Proving Temple's hypothesis for ¹Σ⁺, ³Σ⁺ and ³Π in LiHeH⁴⁺ (line with spacings R and 5R/4, R = 1.25 bohr)

Two electrons move in the continuum around fixed nuclei: H, Li and He lie on a line in that order, with spacings R and 5R/4, where R = 1.25. In atomic units Ĥ = h₁ + h₂ + 1/r₁₂, with h = −∇²/2 − 1/r_H − 3/r_Li − 2/r_He. Energies omit the nuclear repulsion, 3/1.25 + 6/1.5625 + 2/2.8125 ≈ 6.951. The point group is C∞v, of whose rotations about the z axis only multiples of 45° are used to sort the states. In each of the sectors ¹Σ⁺ (totally symmetric), ³Σ⁺ and ³Π (transforming like x), the levels are E₀ ≤ E₁ ≤ …, with each multiplet counted once. How much repulsion must a bound on E₁ keep for Temple's inequality to bound E₀?

Bounds are rounded outwards (lower ones and ρ down, upper ones up). Gaps and widths come from the printed numbers, and the gaps are rounded up.

For a normalized ψ of K symmetrized correlated Gaussians, λ = ⟨Ĥ⟩ is an upper bound and r = (Ĥ − λ)ψ is the residual. If λ < ρ ≤ E₁, then (Ĥ − E₀)(Ĥ − ρ) ≥ 0, which gives Temple's E₀ ≥ λ − ‖r‖²/(ρ − λ). Even with half its kinetic energy, h is certified to stay above −12. So with T the electrons' kinetic energy and any s > 0, Ĥ + c ≥ (T + s)/2 for c = 24 + s/2. Dividing the product by Ĥ + c discounts the residual's short wavelengths, and gives the weighted bound E₀ ≥ λ − μ(ρ + c)/(ρ − λ) for a certified μ ≥ 2⟨r|(T + s)⁻¹|r⟩. Both norms are rounded up far enough to cover the rounding of λ.

The states of h below −0.81 are counted by the eigenvalues above 1 of its Birman–Schwinger kernel. Expanding that in 1950 Sturmians, with a bound on the rest, shows that eigenvalue number 32 is at most 0.97, so there are only 31: 11×σ + 6×π + 3×δ + φ. Gaussian orbitals |i⟩ approximate those, and 3×σ + 2×π more, marked °, allow for correlation. Bounds on their residuals prove h ≥ Σ eᵢ|i⟩⟨i| − 0.81(1 − P), where P projects on all 38. These are the main ones used below, with their radius about the centre of charge, their mean inverse distance from each kind of centre (which shows where they sit) and their e:

orbital | √⟨r²⟩ | ⟨1/r_H⟩ | ⟨1/r_Li⟩ | ⟨1/r_He⟩ | e
1σ | 0.654 | 0.80 | 2.98 | 0.66 | −6.598
2σ | 1.35 | 0.43 | 0.79 | 2.00 | −4.242
3σ | 1.69 | 1.39 | 0.97 | 0.49 | −3.020
1π | 1.45 | 0.58 | 0.90 | 0.61 | −2.799
4σ | 1.8 | 0.50 | 0.82 | 0.77 | −2.271
2π | 2.1 | 0.51 | 0.57 | 0.62 | −1.911
5σ | 2.5 | 0.40 | 0.52 | 0.67 | −1.844
3π | 3.0 | 0.40 | 0.49 | 0.37 | −1.484
6σ | 3.2 | 0.55 | 0.52 | 0.34 | −1.461
4π | 3.0 | 0.41 | 0.39 | 0.41 | −1.190
5π | 4.0 | 0.30 | 0.34 | 0.35 | −1.074
9σ | 4.4 | 0.26 | 0.31 | 0.36 | −1.044
10σ | 5.3 | 0.31 | 0.31 | 0.22 | −0.877
7π° | 2.5 | 0.45 | 0.70 | 0.93 | −0.444
8π° | 2.4 | 0.57 | 1.37 | 0.54 | −0.159
14σ° | 2.3 | 0.79 | 2.60 | 0.50 | 0.052

Without repulsion a configuration has its bare energy, the sum of its e. A state with an electron outside P is only known to lie above −6.598 − 0.81 = −7.408, a ceiling on every bound from these orbitals. Bazley's projection restores part of the repulsion: by Cauchy–Schwarz, 1/r₁₂ is at least the operator that is (Q r₁₂ Q)⁻¹ on a set Q of configurations and 0 elsewhere, so that replacement lowers every level. A bound is set either by an eigenvalue of the matrix inside Q or by something left outside. Q starts from the lowest two configurations. Each later step adds the lowest one outside if that holds the bound down, and otherwise the one that gains most at that step. The first few give a certificate: with their bare energies D on a diagonal and a rounded matrix M ≥ Q r₁₂ Q, completing squares in D + M⁻¹ − x leaves as many negative ones as there are eigenvalues below x. That is done with the exact M⁻¹ and shown rounded, without terms under 0.0005, and rounding M and x can leave it a little below the table's row for the same configurations. The conclusions use each table's last row, and not these short certificates. Each table also shows how far below λ the two bounds on E₀ fall with that ρ, rounded up.

¹Σ⁺ has 14·15/2 (σ⊗σ) + 8·9/2 (π⊗π) + 3·4/2 (δ⊗δ) + 1·2/2 (φ⊗φ) = 148 configurations. With K = 256 (44 s), λ = −11.4944588, ‖r‖² = 0.337, s = 5, c = 26.5 and μ = 2.76×10⁻⁶.

added to Q | its bare energy | ρ set by | ρ | ρ − λ | Temple gap | weighted gap
nothing |  | 1σ 2σ | −10.840 | 0.6544588 | 0.515 | 0.0000661
(1σ)² | −6.598 − 6.598 = −13.196 | 1σ 2σ | −10.840 | 0.6544588 | 0.515 | 0.0000661
1σ 2σ | −6.598 − 4.242 = −10.840 | Q's matrix | −10.169 | 1.3254588 | 0.255 | 0.0000341
1σ 5σ | −6.598 − 1.844 = −8.442 | Q's matrix | −10.152 | 1.3424588 | 0.252 | 0.0000337
1σ 4σ | −6.598 − 2.271 = −8.869 | Q's matrix | −10.142 | 1.3524588 | 0.250 | 0.0000334
(2σ)² | −4.242 − 4.242 = −8.484 | Q's matrix | −10.134 | 1.3604588 | 0.248 | 0.0000333
1σ 9σ | −6.598 − 1.044 = −7.642 | Q's matrix | −10.130 | 1.3644588 | 0.247 | 0.0000332
all 148 |  | Q's matrix | −10.092 | 1.4024588 | 0.241 | 0.0000323

Dropping the repulsion already gives ρ > λ. For the first three, with x = −10.153:

rows of M | rows of M⁻¹, to four decimals | diagonal of D + M⁻¹ − x
0.739  −0.146  −0.028 | 1.3816  0.1377  0.0325 | −1.6614
−0.146  1.542  −0.327 | 0.1377  0.6802  0.0878 | −0.0068
−0.028  −0.327  2.576 | 0.0325  0.0878  0.3997 | 2.1107

The quadratic form is about 2.111(v₃ + 0.015v₁ + 0.042v₂)² − 1.662(v₁ − 0.082v₂)² + 0.0007v₂². Outside Q nothing is below 1σ 3σ at −9.618, so E₁ ≥ −10.153, against the table's −10.152.

³Σ⁺ has 14·13/2 (σ⊗σ) + 8·7/2 (π⊗π) + 3·2/2 (δ⊗δ) = 122 configurations. With K = 256 (50 s), λ = −10.1663631, ‖r‖² = 0.308, s = 5, c = 26.5 and μ = 4.00×10⁻⁶.

added to Q | its bare energy | ρ set by | ρ | ρ − λ | Temple gap | weighted gap
nothing |  | 1σ 3σ | −9.618 | 0.5483631 | 0.562 | 0.0001232
1σ 2σ | −6.598 − 4.242 = −10.840 | 1σ 3σ | −9.618 | 0.5483631 | 0.562 | 0.0001232
1σ 3σ | −6.598 − 3.020 = −9.618 | Q's matrix | −8.966 | 1.2003631 | 0.257 | 0.0000585
1σ 6σ | −6.598 − 1.461 = −8.059 | Q's matrix | −8.952 | 1.2143631 | 0.254 | 0.0000579
1σ 14σ° | −6.598 + 0.052 = −6.546 | Q's matrix | −8.943 | 1.2233631 | 0.252 | 0.0000575
1σ 10σ | −6.598 − 0.877 = −7.475 | Q's matrix | −8.934 | 1.2323631 | 0.250 | 0.0000571
2σ 3σ | −4.242 − 3.020 = −7.262 | Q's matrix | −8.931 | 1.2353631 | 0.250 | 0.0000569
all 122 |  | Q's matrix | −8.909 | 1.2573631 | 0.245 | 0.0000560

Dropping the repulsion already gives ρ > λ. For the first three, with x = −8.953:

rows of M | rows of M⁻¹, to four decimals | diagonal of D + M⁻¹ − x
1.640  −0.087  0.004 | 0.6116  0.0354  0.0036 | −1.2754
−0.087  1.540  −0.360 | 0.0354  0.6709  0.0834 | 0.0059
0.004  −0.360  2.893 | 0.0036  0.0834  0.3560 | 1.2500

The quadratic form is about −1.275(v₁ − 0.028v₂ − 0.003v₃)² + 1.250(v₃ + 0.067v₂)² + 0.0013v₂². Outside Q nothing is below 1σ 4σ at −8.869, so E₁ ≥ −8.953, against the table's −8.952.

³Π has 14·8 (σ⊗π) + 8·3 (π⊗δ) + 3·1 (δ⊗φ) = 139 configurations. With K = 256 (69 s), λ = −8.652469, ‖r‖² = 0.545, s = 5, c = 26.5 and μ = 1.92×10⁻⁵. This ψ also reaches ³Φ, which Bazley's bound puts above −7.408.

added to Q | its bare energy | ρ set by | ρ | ρ − λ | Temple gap | weighted gap
nothing |  | 1σ 2π | −8.509 | 0.143469 | 3.80 | 0.002408
1σ 1π | −6.598 − 2.799 = −9.397 | 1σ 2π | −8.509 | 0.143469 | 3.80 | 0.002408
1σ 2π | −6.598 − 1.911 = −8.509 | 1σ 3π | −8.082 | 0.570469 | 0.956 | 0.000620
1σ 3π | −6.598 − 1.484 = −8.082 | Q's matrix | −8.024 | 0.628469 | 0.868 | 0.000565
1σ 5π | −6.598 − 1.074 = −7.672 | Q's matrix | −8.013 | 0.639469 | 0.853 | 0.000556
1σ 7π° | −6.598 − 0.444 = −7.042 | Q's matrix | −8.003 | 0.649469 | 0.840 | 0.000547
1σ 8π° | −6.598 − 0.159 = −6.757 | Q's matrix | −8.002 | 0.650469 | 0.838 | 0.000547
all 139 |  | Q's matrix | −7.993 | 0.659469 | 0.827 | 0.000539

Dropping the repulsion already gives ρ > λ. For the first three, with x = −8.025:

rows of M | rows of M⁻¹, to four decimals | diagonal of D + M⁻¹ − x
1.509  −0.146  −0.395 | 0.6920  0.0446  0.0956 | −0.6800
−0.146  2.089  0.083 | 0.0446  0.4821  −0.0079 | −0.0019
−0.395  0.083  2.821 | 0.0956  −0.0079  0.3681 | 0.3111

The quadratic form is about −0.680(v₁ − 0.066v₂ − 0.141v₃)² + 0.325(v₃ − 0.005v₂)² + 0.0010v₂². Outside Q nothing is below 1σ 4π at −7.788, so E₁ ≥ −8.025, against the table's −8.024.

Below, E₀ is enclosed by λ and the smallest gap. Separate Ritz calculations bound E₁ from above. The width of E₀'s enclosure is given relative to the ionization energy (the ion's ground energy, from a separate trial function, less this level's upper bound: −6.592 + 11.494 = 4.902 for ¹Σ⁺, −6.592 + 10.166 = 3.574 for ³Σ⁺, −6.592 + 8.652 = 2.060 for ³Π).

sector | leading configurations of E₀ → E₁ (uncertified) | E₀ | width | E₁ | E₁ − E₀
¹Σ⁺ | (1σ)² (95%) → 1σ 2σ (95%) | [−11.4944911, −11.4944588] | 0.00066% | [−10.092, −10.044] | [1.402, 1.451]
³Σ⁺ | 1σ 2σ (99%) → 1σ 3σ (98%) | [−10.1664191, −10.1663631] | 0.0016% | [−8.909, −8.881] | [1.257, 1.286]
³Π | 1σ 1π (96%) → 1σ 2π (95%) | [−8.653008, −8.652469] | 0.026% | [−7.993, −7.968] | [0.659, 0.686]

The second Ritz value of ψ's Gaussians, −8.876 in ³Σ⁺, is above E₁ and would be a false ρ. The lowest triplet is ³Σ⁺, as the same methods give ³Π ≥ −8.653008, ³Δ ≥ −7.766 and at least −7.408 in every other sector.